Random isotopes in a harmonic strained honeycomb lattice: the zero-point energy

Atoms of mass 1 on the infinite strained honeycomb lattice (zigzag chains, joined by vertical bonds) have one displacement x each. A site has 2 zigzag bonds and 1 vertical bond. A bond costs ½K(x_i − x_j)², with K = 1 (zigzag) and 2 (vertical), and each site has a tether 2x². Independently, with probability 1/3, each atom has its mass multiplied by 1/9.
Bound the quantum ground-state energy per atom, e, with ħ = 1.

Bounds and ranges, including those in percent, are rounded outwards (lower ends down, upper ends up). Gaps and other percentages come from the printed bounds.

Let ξ = 1 or 9 be the factor on an atom's inverse mass, so that ξ_k = ⟨ξᵏ⟩ = 11/3, 83/3, 731/3, 6563/3, 59051/3. With D the force-constant matrix in mass-weighted coordinates, e = ½ tr √D per atom. This is 1.396838 to 1.396839 if every ξ = 1, and 4.190514 to 4.190515 if every ξ = 9. It is jointly concave in the ξ's and, as a trace norm, jointly convex in their square roots. By Jensen's inequality, the uniform crystal with ξ = 11/3 gives e ≤ 2.675, and that with ξ = 25/9 = ⟨√ξ⟩² gives e ≥ 2.328. The latter is also the energy of two pure domains, up to rounding.

At most μ₀ = 1 mode per atom can have ω > 0. The moments μ_k = tr Dᵏ per atom are sums over closed walks on the atoms. Staying has the weight 8/m, and stepping along a bond −K/m. Using one atom j times brings a factor ξ_j:
μ₁ = 8ξ₁ = 88/3
μ₂ = 64ξ₂ + 6ξ₁² = 5554/3
μ₃ = 512ξ₃ + 144ξ₁ξ₂ = 418096/3
μ₄ = 4096ξ₄ + 1536ξ₁ξ₃ + 786ξ₂² + 36ξ₁²ξ₂ = 32844130/3
μ₅ = 32768ξ₅ + 15360ξ₁ξ₄ + 16080ξ₂ξ₃ + 720ξ₁²ξ₃ + 720ξ₁ξ₂² = 2642957008/3

Now 2e sums ω over the modes, and μ_k sums ω²ᵏ. By Hölder's inequality, e ≤ ½√(μ₀μ₁) ≤ 2.7081 and e ≥ ½√(μ₁³/μ₂) ≥ 1.8461. Polynomials that are nonnegative for ω ≥ 0 and have no odd power beyond ω, summed over the modes, do better:
(ω − 3)²(ω − 9)²(ω² + 24ω + 171) = ω⁶ − 207ω⁴ + 19035ω² − 93312ω + 124659 ≥ 0, so 186624e ≤ 124659μ₀ + 19035μ₁ − 207μ₂ + μ₃, or e ≤ 2.3532.
ω(ω − 4)²(ω − 9)²(205ω³ + 5330ω² + 48109ω + 158184) = 205ω⁸ − 41066ω⁶ + 2758285ω⁴ − 85710960ω² + 205006464ω ≥ 0, so 410012928e ≥ 85710960μ₁ − 2758285μ₂ + 41066μ₃ − 205μ₄, or e ≥ 2.1621.

Such polynomials with n double roots need the moments up to μ_2n, and the best roots are Gauss nodes. The moments are exact, from an expansion in the fluctuations of ξ with the listed number of terms.
n | μ_2n/μ_(2n−1) | terms | e ≥ | e ≤ | gap/upper bound | seconds from n − 1 to n
2 | 78.6 | 218 | 2.163 | 2.352 | 8.0% | 0.003
3 | 82.1 | 1008 | 2.3070 | 2.3358 | 1.2% | 0.005
4 | 84.9 | 4284 | 2.3217 | 2.3337 | 0.51% | 0.01
5 | 87.2 | 17372 | 2.3264 | 2.3323 | 0.25% | 0.03
6 | 89.0 | 68890 | 2.33112 | 2.33204 | 0.039% | 0.2
8 | 91.6 | 1023040 | 2.331803 | 2.331997 | 0.0083% | 4
9 | 92.4 | 3890384 | 2.331938 | 2.331989 | 0.0022% | 12
In all, 2.331938 ≤ e ≤ 2.331989.

The random mixture lies 0.166% to 0.169% above two pure domains, so zero-point motion strictly favours demixing. At other probabilities, with n = 8:
probability | μ₁ | μ₂ | e ≥ | e ≤ | excess over domains
0.1 | 14.4 | 595.44 | 1.677716 | 1.677792 | 0.090% to 0.095%
0.25 | 24 | 1398 | 2.098374 | 2.098570 | 0.148% to 0.159%
0.5 | 40 | 2774 | 2.797985 | 2.798113 | 0.154% to 0.159%
0.75 | 56 | 4198 | 3.495376 | 3.495433 | 0.093% to 0.096%
0.9 | 65.6 | 5075.44 | 3.912713 | 3.912753 | 0.040% to 0.042%